The saturation field of the ionic Hubbard model on the rectangular lattice

Spin-½ electrons move on an infinite two-dimensional lattice with sites A and B in each cell. Each cell's bonds, with the far end's cell offset in brackets, are of two types:
  α (chains): A–B, B–A(1,1), with t = 1
  β (between chains): B–A(1,0), B–A(0,1), with t = 0.3
Each site has four bonds.

  H = −Σ_bonds t T_ij + Σ_sites [(U/2) q_i² + ε q_i],

with T_ij = Σ_σ (c†_iσ c_jσ + h.c.) and q_i = n_i − 1. Here U = 4; ε = −0.5 on A; ε = 0.5 on B. There is n = 1 electron per site. A field adds −ω times the total Sᶻ. What is the least ω = ω_c at which the state with all spins up is a ground state?

Bounds are rounded outwards (lower ones down, upper ones up), and Lanczos's values of Δ up. Percentages come from the printed bounds.

A lower bound on ω_c. The polarized state cannot hop, and is an eigenstate of H with energy 0 per site. If one flipped spin changes H by Δ, a dilute gas of them wins for ω < −Δ. Apply S⁻_A − S⁻_B, summed over the cells R with phase exp(ik·R) at k = (0, 0). Lanczos's recursion from this state has the diagonal elements 0, 4, 4, 4, 4 and squared couplings 8.72, 20006/2725, ≈6.7618, ≈8.8523. Numbers marked ≈ are rounded from exact fractions, which the later steps use. Two vectors give Δ = 2 − √(4 + 8.72) ≤ −1.5665, and further ones −1.8818, −1.9628 and −1.9971.
A larger basis has every configuration, up to translation, that H reaches in a few steps from a flip within one site. With 122 of them, the lowest Δ is about −2.007 at k = (0, 0), −1.741 at (0, π/2), −1.068 at (0, π), −1.782 at (2π/3, −2π/3), −1.335 at (2π/3, 2π/3), −1.535 at (π, π/2) and −1.702 at (π, π). At k = (0, 0) the proved bounds are:
steps | configurations | ω_c is at least
1 | 10 | 1.6064
2 | 26 | 1.8973
3 | 50 | 1.9757
4 | 82 | 1.9995
6 | 170 | 2.0097
9 | 362 | 2.0109
12 | 626 | 2.0110
The flip can also fall apart. A hole at k = (0, 0) changes H by at most −0.6476, and a distant down electron at k = (0, 0) by at most −0.6476, so ω_c ≥ 1.2952, which is no better.

An upper bound. Spread the terms of one cell of H − ωSᶻ − μ Σ q_i over equivalent places in a cluster operator h, or in several (I, II, …). The whole is then a positive sum of symmetric copies of these, so if all spins up is lowest in each, it is an exact ground state. The table has the least ω for which this was proved, with each type of term's total shared equally and with the shares optimized. In equal sharing, each of several clusters counts once for every symmetric copy that it has per cell. Sites are named by position, so B10 is site B of cell (1,0).
row | sites | bonds | equal weights | optimized | excess over 2.011 | seconds
(a) | A00 B00; B00 A01 | 1α; 1β | 6.284 | 3.614 | 80% | <0.1
(b) | A00 B00 A01 | 1α 1β | 4.121 | 3.146 | 56% | <0.1
(c) | B00 A01 B01 A11 | 2α 2β | 2.990 | 2.990 | 49% | <0.1
(d) | A00 B00 A01 A11 | 2α 1β | 2.994 | 2.817 | 40% | <0.1
(e) | A00 B00 A01 B01 A11 | 3α 2β | 3.004 | 2.687 | 34% | 0.3
(f) | A00 B00 A01 A10 A11 | 2α 2β | 3.523 | 2.675 | 33% | 0.2
(g) | B00 A01 B01 A11 B11 A12 | 4α 3β | 2.938 | 2.579 | 28% | 0.4
(h) | A00 B00 A01 B01 A10 A11 | 3α 3β | 3.480 | 2.597 | 29% | 0.7
(i) | A00 B00 A01 B01 A11 B11 A12 | 5α 3β | 2.922 | 2.470 | 23% | 3
(j) | A00 B00 A01 B01 A10 B10 A11 | 4α 4β | 3.241 | 2.546 | 27% | 2

Row (a), with sites numbered from 1 as listed, has bonds α 12 in I and β 12 in II. At ω = 3.62 and μ = 0, take
  h on I = −2 T_12 + 1.538 q_1² + 1.538 q_2² − 0.385 q_1 + 0.385 q_2 − 2.783 Sᶻ_1 − 2.783 Sᶻ_2.
  h on II = −0.6 T_12 + 0.462 q_2² + 0.462 q_1² − 0.115 q_2 + 0.115 q_1 − 0.837 Sᶻ_2 − 0.837 Sᶻ_1.
All spins up has −2.783 and −0.837. With Sᶻ lower by ½, 1, 3/2, … the lowest levels exceed that by about 0.89, 0.003, 3.68, 5.57 on I; 0.27, 0.003, 1.11, 1.67 on II. So ω_c ≤ 3.62. The table's 3.614 has a separate certificate, not shown, with less rounded coefficients.

Row (b) has bonds α 12, β 23. At ω = 3.15 and μ = 0.186, take
  h = −2 T_12 − 0.6 T_23 + 2.035 q_1² − 0.035 q_3² + 2 q_2² − 0.553 q_1 − 0.133 q_3 + 0.314 q_2 − 2.516 Sᶻ_1 − 0.634 Sᶻ_3 − 3.15 Sᶻ_2.
All spins up has −3.15. The levels exceed that by about 0.0007, 0.003, 0.30, 0.83, 4.63, 6.30. So ω_c ≤ 3.15. The table's 3.146 has a separate certificate.

Row (e) has bonds α 12 25 34, β 23 45. At ω = 2.69 and μ = 0.327, take
  h = −0.796 T_12 − 1.09 T_25 − 0.114 T_34 − 0.394 T_23 − 0.206 T_45 + 0.467 q_1² + 0.389 q_3² + 1.144 q_5² + 1.971 q_2² + 0.029 q_4² − 0.256 q_1 − 0.202 q_3 − 0.369 q_5 + 0.236 q_2 − 0.063 q_4 − 0.871 Sᶻ_1 − 0.446 Sᶻ_3 − 1.373 Sᶻ_5 − 2.386 Sᶻ_2 − 0.304 Sᶻ_4.
All spins up has −2.69. The levels exceed that by about 0.0006, 0.001, 0.11, 0.30, 0.57, 0.80, 1.42, 1.78, 4.34, 5.38. So ω_c ≤ 2.69. The table's 2.687 has a separate certificate.

Row (g) has bonds α 14 23 36 45, β 12 34 56. At ω = 2.58 and μ = 0, take
  h = −(T_14 + T_45)/2 − (T_23 + T_36)/2 − 0.08(T_12 + T_56)/2 − 0.52 T_34 + 0.517(q_2² + q_6²)/2 + 1.483 q_4² + 0.517(q_1² + q_5²)/2 + 1.483 q_3² − 0.198(q_2 + q_6)/2 − 0.302 q_4 + 0.198(q_1 + q_5)/2 + 0.302 q_3 − 1.122(Sᶻ_2 + Sᶻ_6)/2 − 1.458 Sᶻ_4 − 1.122(Sᶻ_1 + Sᶻ_5)/2 − 1.458 Sᶻ_3.
All spins up has −2.58. The levels exceed that by about 0.15, 0.0004, 0.24, 0.23, 0.54, 0.68, 1.02, 1.19, 2.36, 2.88, 4.50, 5.16. So ω_c ≤ 2.58. The table's 2.579 has a separate certificate.

Row (i) is best, and equal weights reach only 2.922. Result: 2.011 ≤ ω_c ≤ 2.47. So no larger complex can lie more than 0.459 per flip below the best of the trial states. The upper bound comes from row (i), by a separate certificate that is not shown.